Relaxation rate of a kinetically constrained three-state chain

In equilibrium the sites of an infinite chain independently hold 0, 1 or 2, with probabilities 1/6, 1/2 and 1/3. Site i is redrawn at rate 1 in the surroundings 0·0, 0·1, 0·2, 1·0, 1·1, 1·2, 2·1, 2·2 (the dot is site i), and is frozen otherwise. Bound the generator's gap Δ.

All bounds are rounded outwards (lower ones down, upper ones up). The percentage width comes from the printed bounds, as does the percentage after “at least”, which is rounded down.

Minus the generator is H = Σhᵢ, where hᵢ = g(1 − average over site i), and the rate g depends on the context, which is written with a dot for that site. A site with 1 on its right is always mobile, so that string can spread to free any site, and only constants are invariant.

On 2 free sites (in parentheses) between fixed ones, the slowest blocks of H are
0(00,01,02,10,11,12,20,21,22)0 (and 1 more with this spectrum): [[10,−3,−2,−3,0,0,−2,0,0], [−1,8,−2,0,−3,0,0,−2,0], [−1,−3,9,0,0,−3,0,0,−2], [−1,0,0,8,−3,−2,−2,0,0], [0,−1,0,−1,6,−2,0,−2,0], [0,0,−1,−1,−3,7,0,0,−2], [−1,0,0,−3,0,0,4,0,0], [0,−1,0,0,−3,0,0,4,0], [0,0,−1,0,0,−3,0,0,4]]/6, characteristic polynomial x(x − 1)²(x − 2)²(3x² − 6x + 2)², eigenvalues 0, (3 − √3)/3 (×2), 1 (×2), (3 + √3)/3 (×2), 2 (×2)
2(00,01,02,10,11,12,21,22)0: [[5,−3,−2,0,0,0,0,0], [−1,8,−2,0,−3,0,−2,0], [−1,−3,9,0,0,−3,0,−2], [0,0,0,5,−3,−2,0,0], [0,−1,0,−1,6,−2,−2,0], [0,0,−1,−1,−3,7,0,−2], [0,−1,0,0,−3,0,4,0], [0,0,−1,0,0,−3,0,4]]/6, characteristic polynomial x(x − 2)(18x² − 36x + 17)(6x² − 12x + 5)(3x² − 6x + 2), eigenvalues 0, (3 − √3)/3, (6 − √6)/6, (6 − √2)/6, (6 + √2)/6, …

A short certificate, checked exactly, is M = 0.55{h₁,h₂} + 0.45{h₂,h₃} + {h₁,h₃} + ΣᵢΣ_P aᵢ(P) Pᵢ ≥ 0, where h = ΣP, with one projector P for each context:
context | a₁, a₂, a₃ | 1 − Σa
0·0 | −0.3, 0.55, 0.28 | 0.47
0·1 | 0.13, 0.2, 0.2 | 0.47
0·2 | 0.25, 0.05, 0.23 | 0.47
1·0 | −0.41, 0.55, 0.39 | 0.47
1·1 | 0.2, 0.12, 0.21 | 0.47
1·2 | 0.3, 0.15, 0.08 | 0.47
2·1 | 0.32, 0.35, −0.14 | 0.47
2·2 | 0.24, 0.37, −0.08 | 0.47
The anticommutators have total weight 1 at each distance up to 2, as in H², and farther terms commute and have products ≥ 0. So the translates of M add up to at most H² − 0.47H, and Δ ≥ 0.47.

Upper bounds. A test function Σₓe^(ikx)uₓ gives Δ ≤ f/S, its Dirichlet form over its variance, per site. Below, [w] is 1 where the string w occurs and 0 elsewhere. For u = [0] at k = 0, f sums probability × rate × |change|² over one direction of each move that contributes: 0(1→0) 1/12 × 1/6 × 1; 0(2→0) 1/18 × 1/6 × 1; 1(1→0) 1/4 × 1/6 × 1; 1(2→0) 1/6 × 1/6 × 1; 2(1→0)1 1/12 × 1/6 × 1; 2(1→0)2 1/18 × 1/6 × 1; 2(2→0)1 1/18 × 1/6 × 1; 2(2→0)2 1/27 × 1/6 × 1. S is the Fourier sum of the covariances at all distances. The best few distinct bounds from each length of string, with k the best multiple of π/2 or π/3 for each u:
u | mean | covariance at distance 0, 1, … | k | S | f | Δ ≤
[0] | 1/6 | 5/36 | 0 | 5/36 | 85/648 | 17/18
[11] | 1/4 | 3/16, 1/16 | 0 | 5/16 | 3/8 | 6/5
[20] | 1/18 | 17/324, −1/324 | π | 19/324 | 41/648 | 41/38
[200] | 1/108 | 107/11664, −1/11664, −1/11664 | π | 107/11664 | 17/1458 | 136/107
[220] | 1/54 | 53/2916, −1/2916, −1/2916 | π | 53/2916 | 143/5832 | 143/106
Optimizing u on 1, 2, 3, 4, 5 sites (2, 6, 18, 54, 162 parameters, 0.1 s) gives Δ ≤ 17/18, 0.877, 0.752, 0.73156, 0.73150 at k = 0, π, π, π, π.

Lower bounds. Let εₘ be the least nonzero level of m consecutive terms with the worst fixed boundary. Terms more than 1 apart commute, so their products are ≥ 0, and ‖h‖ ≤ 1. Squaring the block and adding its translates, as Knabe did, then gives Δ ≥ (mεₘ − 1)/(m − 1). Gosset and Mozgunov's weights j(m + 1 − j) on the terms give (35/32)(ε₅ − 1/7) at m = 5. More flexibly, a semidefinite program makes Σᵢⱼhᵢhⱼ/(m − |i − j|) − γΣhᵢ/m + Y⊗1 − 1⊗Y ≥ 0 on the block, where Y acts on the excited states of m − 1 terms, within each class of strings that they connect. Over all translates Y cancels and only distant products are missing, so H² ≥ γH and Δ ≥ γ.
m | largest matrix | εₘ ≥ | that boundary | Knabe | Gosset–Mozgunov | unknowns in Y | γ | seconds
2 | 9 | 0.4226 | 0…0 | none | none | 24 | 0.230 | 0.04
3 | 27 | 0.2663 | 2…0 | none | none | 316 | 0.644 | 0.1
4 | 81 | 0.2736 | 2…0 | 0.0314 | 0.0876 | 3159 | 0.73133 | 6
5 | 243 | 0.2737 | 2…0 | 0.0921 | 0.143 | – | not run | 0.2

What mattered at m = 3. Each version of that inequality is limited by a worst block state (uncertified), whose products at distance 0, 1, … add up to about the best γ, in units of its energy. With Y = 0 it has 24, 51, 25% of its energy on successive terms, whereas Y forces equal shares.
version | % of its energy in the leading contexts | products by distance | γ
Y = 0 | 1·0: 53, 2·2: 21, 0·0: 18, 2·1: 5, the rest: 3 | 1.000, −1.105, 0.024 | none
no products beyond distance 1 | 1·0: 20, 2·1: 17, 2·2: 14, 0·1: 12, the rest: 37 | 1.000, −0.552 | 0.448
full | 2·1: 20, 2·2: 16, 1·0: 14, 0·1: 13, the rest: 37 | 1.000, −0.460, 0.105 | 0.644

So 0.73133 ≤ Δ ≤ 0.73150, a width of 0.023% of the upper bound. The level ε₅ ≤ 0.2738, with ≈0, <1, 24, 52, 24% of its energy on successive terms, lies at least 62% below Δ: the ends put it inside the bulk gap.